Bound states of a network with two attractive vertices and one lead

The wires are AB, BE, DG, EG, FG of length 1; AD, BC, CF, GH of length 2. A half-infinite lead starts at G. A continuous ψ has the energy ∫ψ′² + Σαψ(vertex)², with α = −1 at A; α = −1/2 at C; α = 0 at G; α = 1 at D; α = 2 at B, E and H; α = 3 at F. Count the levels λ = −κ² below the continuum, and bound them.

Bounds on λ and κ are rounded outwards (lower ones down, upper ones up).

For given vertex values, named after the vertices, the least energy is approached with ψ linear on the wires and nearly constant on the leads:

A²/2 + 9B²/2 + C²/2 + 5D²/2 + 4E² + 9F²/2 + 7G²/2 + 5H²/2 − 2AB − AD − BC − 2BE − CF − 2DG − 2EG − 2FG − GH
= (5/2)(H − G/5)² + (1/2)(A − 2B − D)² + (1/2)(C − B − F)² + 2(D − B/2 − G/2)² + 4(E − B/4 − G/4)² + (5/4)(B − 2F/5 − 3G/5)² + (19/5)(F − 13G/38)² + (667/380)G².

No square is negative, so nothing lies below zero.

Cutting every wire at its midpoint lowers all levels, and forcing ψ = 0 at a vertex's neighbours raises the lowest. Either way, each attractive vertex is left at the centre of a star, whose κ solves one equation.

vertex | cut star | pinned star
A | κ[tanh(κ/2) + tanh(κ)] = 1, κ ≤ 0.888 | unbound: Σ1/ℓ = 3/2 ≥ 1
C | κ[2 tanh(κ)] = 1/2, κ ≤ 0.522 | unbound: Σ1/ℓ = 1 ≥ 1/2

So the stars only exclude levels below −0.789.

With R the inverse of the zero-energy form's matrix, changing one α by −1/Rᵥᵥ makes that form singular, and a level passes through zero.

vertex | α | Rᵥᵥ | the count becomes
A | −1 | 10.89 | 1 for α < about −1.09
B | 2 | 768/667 | 1 for α < 869/768 ≈ 1.13
C | −1/2 | 3.979 | 1 for α < about −0.751
D | 1 | 1.140 | 1 for α < about 0.123
E | 2 | 547/1334 | 1 for α < −240/547 ≈ −0.439
F | 3 | 220/667 | 1 for α < −7/220 ≈ −0.0318
G | 0 | 380/667 | 1 for α < −667/380 ≈ −1.76
H | 2 | 282/667 | 1 for α < −103/282 ≈ −0.365